From DQG towards DQG+T1+T2, one inequality at a time: triplet VP, (8e, 8o)

The bond length is set to 2.07 Å. H is the Coulomb Hamiltonian of 8 electrons in the 8 natural orbitals of a ³A₂ CASSCF/cc-pVDZ solution, with 15 inner orbitals (9 a₁, 3 b₁, 3 b₂) kept full. This finite model is defined by its integrals in double precision, and its lower bounds say nothing about the continuum.

Orbitals (C2v labels; main atomic weights):
1 (a₁): σ; P 3p 68%, V 3d 23%
2 (b₁), 3 (b₂): π; P 3p 58%, V 3d 41%
4 (a₂): V 3dδ
5 (a₁): σ on V; V 4s 63%, V 3d 33%
6 (b₁), 7 (b₂): π*; V 3d 58%, P 3p 40%
8 (a₁): σ*; V 3d 40%, P 3p 31%

The determinant Φ with occupations |22211000⟩ and unpaired spins up lies at −1283.4348 hartree. E is H's lowest triplet eigenvalue, in millihartree (mEh) from there, and −E will be called the correlation energy. Starting from the DQG lower bound, how much does each short violated inequality of type T1 or T2 buy?

Energy bounds are rounded outwards (lower ones down, upper ones up). The gaps and percentages that follow come from the printed numbers.

⟨H⟩ is linear in the one- and two-electron density matrices (the moments), so its minimum under conditions that every state obeys is a lower bound, here certified in interval arithmetic. The minimizing moments are called the optimum. With annihilators a, occupations n = a†a and their total N, ⟨B†B⟩ ≥ 0 for any linear combination B of monomials aa (D), a†a† (Q) or a†a (G). For aaa (T1) or a†aa (T2), the three-electron terms cancel in ⟨B†B + BB†⟩ ≥ 0. With S_z = S = 1, the sum rules are ⟨X(N↑ − 5)⟩ = ⟨X(N↓ − 3)⟩ = ⟨XS₊⟩ = 0 for X = 1 or a†a.

Full CI (600 ³A₂ functions) gives a state Ψ with the leading weights |22211000⟩ 0.695, |22111010⟩ 0.037, |21211100⟩ 0.037, |22011020⟩ 0.034, |20211200⟩ 0.034, |21111110⟩ 0.032 and occupations 1.869, 1.783, 1.783, 1.000, 0.993, 0.217, 0.217, 0.139. Ψ proves E ≤ −216.83 and is numerically exact, so a lower bound's gap to that is its own slack. DQG gives E ≥ −235.80, a gap of 8.7% of the correlation energy, and DQG+T1+T2 gives E ≥ −220.55 (1.7%, in 11 s). Each step below finds a few monomials that expose a violation in the last optimum, imposes the condition on all their combinations (a small block of its matrix), and minimizes again. Progress is given as a share of the way from DQG to DQG+T1+T2. Moments are uncertified, and those of the DQG optimum include the occupations 1.848, 1.745, 1.745, 0.998, 0.993, 0.254, 0.254, 0.164.

Step 1. The optimum violates T1 on orbitals 4 [V 3dδ] and 6 [π*]. For B = a₆↑a₄↓a₄↑ (braces are anticommutators), {B†, B} = n₄↑n₄↓n₆↑ + (1−n₄↑)(1−n₄↓)(1−n₆↑) = 1 − n₄↑ − n₄↓ − n₆↑ + n₄↑n₄↓ + n₄↑n₆↑ + n₄↓n₆↑ has the mean 0.001 in Ψ, but −0.007 in that optimum. Then E ≥ −235.77, up by 0.03, and 0.2% of the way.

Step 2. The optimum violates T1 on orbitals 4 [V 3dδ] and 7 [π*]. For B = a₇↑a₄↓a₄↑, {B†, B} = n₄↑n₄↓n₇↑ + (1−n₄↑)(1−n₄↓)(1−n₇↑) = 1 − n₄↑ − n₄↓ − n₇↑ + n₄↑n₄↓ + n₄↑n₇↑ + n₄↓n₇↑ has the mean 0.001 in Ψ, but −0.010 in that optimum. Then E ≥ −235.70, up by 0.07, and 0.7% of the way.

Step 3. The optimum violates T1 on orbitals 4 [V 3dδ], 5 [σ on V] and 8 [σ*]. Take B₁ = a₈↑a₅↓a₄↑ and B₂ = a₈↑a₅↑a₄↓.
rounded mean of | Ψ | after step 2
{B₁†, B₁} = n₄↑n₅↓n₈↑ + (1−n₄↑)(1−n₅↓)(1−n₈↑) = 1 − n₄↑ − n₅↓ − n₈↑ + n₄↑n₅↓ + n₄↑n₈↑ + n₅↓n₈↑ | 0.042 | 0.053
{B₂†, B₂} = n₄↓n₅↑n₈↑ + (1−n₄↓)(1−n₅↑)(1−n₈↑) | 0.016 | 0.002
{B₁†, B₂} = [n₈↑ + (1−n₈↑)]a†₄↑a†₅↓a₅↑a₄↓ = a†₄↑a†₅↓a₅↑a₄↓ | 0.024 | 0.022
In the last column the cross term's size exceeds the Cauchy–Schwarz limit √(0.053×0.002) = 0.010. For B = B₁ − 2B₂, ⟨B†B + BB†⟩ = 0.053 + 4×0.002 − 4×0.022 = −0.027, against 0.010 in Ψ. Then E ≥ −235.67, up by 0.03, and 0.9% of the way.

Step 4. The optimum violates T2 on orbitals 2, 3 [π] and 6, 7 [π*]. Take B₁ = a†₆↓a₇↓a₇↑ and B₂ = a†₂↓a₇↑a₃↓.
rounded mean of | Ψ | after step 3
{B₁†, B₁} = (1−n₆↓)n₇↑n₇↓ + n₆↓(1−n₇↑)(1−n₇↓) = n₆↓ − n₆↓n₇↑ − n₆↓n₇↓ + n₇↑n₇↓ | 0.095 | 0.117
{B₂†, B₂} = (1−n₂↓)n₃↓n₇↑ + n₂↓(1−n₃↓)(1−n₇↑) | 0.044 | 0.045
{B₁†, B₂} = −[n₇↑ + (1−n₇↑)]a†₂↓a†₇↓a₆↓a₃↓ = −a†₂↓a†₇↓a₆↓a₃↓ | 0.059 | 0.077
In the last column the cross term's size exceeds the Cauchy–Schwarz limit √(0.117×0.045) = 0.073. For B = 2B₁ − 3B₂, ⟨B†B + BB†⟩ = 4×0.117 + 9×0.045 − 12×0.077 = −0.051, against 0.068 in Ψ. Then E ≥ −235.66, up by 0.01, and 0.9% of the way.

Step 5. The optimum violates T2 on orbitals 3 [π], 4 [V 3dδ] and 7 [π*]. Take B₁ = a†₄↑a₃↓a₃↑ and B₂ = a†₄↓a₇↓a₃↓.
rounded mean of | Ψ | after step 4
{B₁†, B₁} = n₃↑n₃↓(1−n₄↑) + (1−n₃↑)(1−n₃↓)n₄↑ = n₄↑ + n₃↑n₃↓ − n₃↑n₄↑ − n₃↓n₄↑ | 0.071 | 0.078
{B₂†, B₂} = n₃↓(1−n₄↓)n₇↓ + (1−n₃↓)n₄↓(1−n₇↓) | 0.023 | 0.024
{B₁†, B₂} = −[n₃↓ + (1−n₃↓)]a†₃↑a†₄↓a₇↓a₄↑ = −a†₃↑a†₄↓a₇↓a₄↑ | −0.038 | −0.049
In the last column the cross term's size exceeds the Cauchy–Schwarz limit √(0.078×0.024) = 0.043. For B = B₁ + 2B₂, ⟨B†B + BB†⟩ = 0.078 + 4×0.024 − 4×0.049 = −0.022, against 0.011 in Ψ. Then E ≥ −235.65, up by 0.01, and 1.0% of the way.

Step 6. The optimum violates T2 on orbitals 2 [π], 4 [V 3dδ] and 6 [π*]. Take B₁ = a†₄↑a₂↓a₂↑ and B₂ = a†₄↓a₆↓a₂↓.
rounded mean of | Ψ | after step 5
{B₁†, B₁} = n₂↑n₂↓(1−n₄↑) + (1−n₂↑)(1−n₂↓)n₄↑ = n₄↑ + n₂↑n₂↓ − n₂↑n₄↑ − n₂↓n₄↑ | 0.071 | 0.076
{B₂†, B₂} = n₂↓(1−n₄↓)n₆↓ + (1−n₂↓)n₄↓(1−n₆↓) | 0.023 | 0.024
{B₁†, B₂} = −[n₂↓ + (1−n₂↓)]a†₂↑a†₄↓a₆↓a₄↑ = −a†₂↑a†₄↓a₆↓a₄↑ | −0.038 | −0.049
In the last column the cross term's size exceeds the Cauchy–Schwarz limit √(0.076×0.024) = 0.043. For B = B₁ + 2B₂, ⟨B†B + BB†⟩ = 0.076 + 4×0.024 − 4×0.049 = −0.024, against 0.011 in Ψ. Then E ≥ −235.63, up by 0.02, and 1.1% of the way.

Step 7. The optimum violates T2 on orbitals 1 [σ], 4 [V 3dδ] and 8 [σ*]. Take B₁ = a†₄↑a₁↓a₁↑ and B₂ = a†₄↓a₈↓a₁↓.
rounded mean of | Ψ | after step 6
{B₁†, B₁} = n₁↑n₁↓(1−n₄↑) + (1−n₁↑)(1−n₁↓)n₄↑ = n₄↑ + n₁↑n₁↓ − n₁↑n₄↑ − n₁↓n₄↑ | 0.051 | 0.062
{B₂†, B₂} = n₁↓(1−n₄↓)n₈↓ + (1−n₁↓)n₄↓(1−n₈↓) | 0.010 | 0.001
{B₁†, B₂} = −[n₁↓ + (1−n₁↓)]a†₁↑a†₄↓a₈↓a₄↑ = −a†₁↑a†₄↓a₈↓a₄↑ | −0.019 | −0.022
In the last column the cross term's size exceeds the Cauchy–Schwarz limit √(0.062×0.001) = 0.008. For B = B₁ + 2B₂, ⟨B†B + BB†⟩ = 0.062 + 4×0.001 − 4×0.022 = −0.022, against 0.015 in Ψ. Then E ≥ −235.60, up by 0.03, and 1.3% of the way.

Step 8. The optimum violates T2 on orbitals 2, 3 [π] and 6, 7 [π*]. Take B₁ = a†₇↓a₆↓a₆↑ and B₂ = a†₃↓a₆↑a₂↓.
rounded mean of | Ψ | after step 7
{B₁†, B₁} = n₆↑n₆↓(1−n₇↓) + (1−n₆↑)(1−n₆↓)n₇↓ = n₇↓ + n₆↑n₆↓ − n₆↑n₇↓ − n₆↓n₇↓ | 0.0946 | 0.1183
{B₂†, B₂} = n₂↓(1−n₃↓)n₆↑ + (1−n₂↓)n₃↓(1−n₆↑) | 0.0439 | 0.0436
{B₁†, B₂} = −[n₆↑ + (1−n₆↑)]a†₃↓a†₆↓a₇↓a₂↓ = −a†₃↓a†₆↓a₇↓a₂↓ | 0.0592 | 0.0764
In the last column the cross term's size exceeds the Cauchy–Schwarz limit √(0.1183×0.0436) = 0.0718. For B = B₁ − 2B₂, ⟨B†B + BB†⟩ = 0.1183 + 4×0.0436 − 4×0.0764 = −0.0129, against 0.0334 in Ψ. Then E ≥ −235.59, up by 0.01, and 1.4% of the way.

Some later steps, taken in the same way:
step | type | the block's lowest eigenvalue | E ≥ | of the way | gap over −E
10 | T1 | −0.0050 | −235.56 | 1.6% | 8.6%
15 | T1 | −0.0028 | −235.45 | 2.3% | 8.6%
20 | T1 | −0.0021 | −235.42 | 2.5% | 8.6%
30 | T1 | −0.0017 | −235.35 | 3.0% | 8.5%
40 | T1 | −0.0012 | −235.30 | 3.3% | 8.5%

At step 10, withdrawing the block of step 1, 2, 3, 4, 5, 6, 7 or 8 would cost 0.02, 0.02, 0.03, 0.01, 0.05, 0.05, 0.03 or 0.01 mEh. After step 40, the whole matrices still have an eigenvalue of −0.015 in T1 and −0.031 in T2.